Two strictly correlated electrons in a double dot

In continuous three-dimensional space, the density ρ is a sum of normalized Gaussians ∝ exp(−a|r − R|²) with centres R on the z axis: weight 1.5 with a = 1 at z = 0 and weight 0.5 with a = 1 at z = 2. At distance d the two electrons repel with 1/d. V is the least mean repulsion of any plan, a joint distribution of their positions with density ρ.

Bounds on V are rounded outwards (lower ones down, upper ones up). Percentages come from the printed numbers.

Let s be the distance from the z axis. Each electron has ⟨z⟩ = 0.5, a variance of 1.25 in z, and ⟨s²⟩ = 1.00. The mean d² is at most 4(1.25 + 1.00), which would need a fixed centre of mass. As 1/d is falling and convex in d², V ≥ 0.333, which misses by 10% of V (in percentages, the best upper bound below stands for V). Independent electrons would repel by 0.678 (uncertified).

Putting them on opposite sides of the axis keeps ρ and maximizes d² = (z − z′)² + (s + s′)², which leaves a transport problem in the half-plane of (z, s). On a mesh, a plan that pairs cells gives an upper bound. A bilinear Kantorovich potential with u(r) + u(r′) ≤ 1/d everywhere gives V ≥ ∫ρu. Both allow for the curvature of 1/d, at most 2/d³, inside the cells, and for the density beyond the mesh.
cells | V ≥ | V ≤ | gap/V | time
18×6 | 0.320 | 0.376 | 15% | 0.2 s
30×10 | 0.3601 | 0.3718 | 3.2% | 0.4 s
48×16 | 0.3674 | 0.3706 | 0.86% | 2 s
72×24 | 0.36901 | 0.37018 | 0.32% | 10 s
108×36 | 0.36953 | 0.37001 | 0.13% | 100 s

Moving the dots, with their shapes fixed (72×24 cells):
centres | V ≥ | V ≤
0, 0.5 | 0.4362 | 0.4379
0, 1 | 0.4182 | 0.4198
0, 3 | 0.3265 | 0.3276

The rest is uncertified, from the finest mesh. For an electron at a given z, the table has the density per unit length, the mean number to its left, its partner's mean position and distance, u on and off the axis, and half the Hartree potential on the axis, which an independent partner would give. Only the potentials' slopes are comparable.
z | per length | number to the left | partner's z | distance | u, s = 0 | u, s = 0.9 | ½v_H
−1 | 0.31 | 0.12 | 1.2 | 2.6 | 0.190 | 0.152 | 0.72
−0.5 | 0.66 | 0.36 | 1.5 | 2.7 | 0.252 | 0.209 | 0.88
0 | 0.85 | 0.75 | 1.4 | 2.7 | 0.305 | 0.251 | 0.97
0.5 | 0.69 | 1.15 | −0.4 | 2.6 | 0.345 | 0.252 | 0.94
1 | 0.42 | 1.42 | −0.7 | 2.6 | 0.279 | 0.213 | 0.84
1.5 | 0.31 | 1.59 | −0.6 | 2.7 | 0.207 | 0.162 | 0.74
2 | 0.30 | 1.75 | −0.4 | 2.9 | 0.141 | 0.108 | 0.66
2.5 | 0.22 | 1.88 | −0.2 | 3.0 | 0.082 | 0.057 | 0.56
3 | 0.10 | 1.96 | 0.1 | 3.2 | 0.027 | 0.009 | 0.46

The plan has a correlation coefficient of −0.56 along the axis and −0.78 across it. Its mean d² is 7.468, against the limit of 9.00, and d has mean 2.722 and spread 0.24. With 1.42 electrons below z = 1, both lie on one side of it with probability 0.42; the least possible is 0.42, and independence gives 0.59.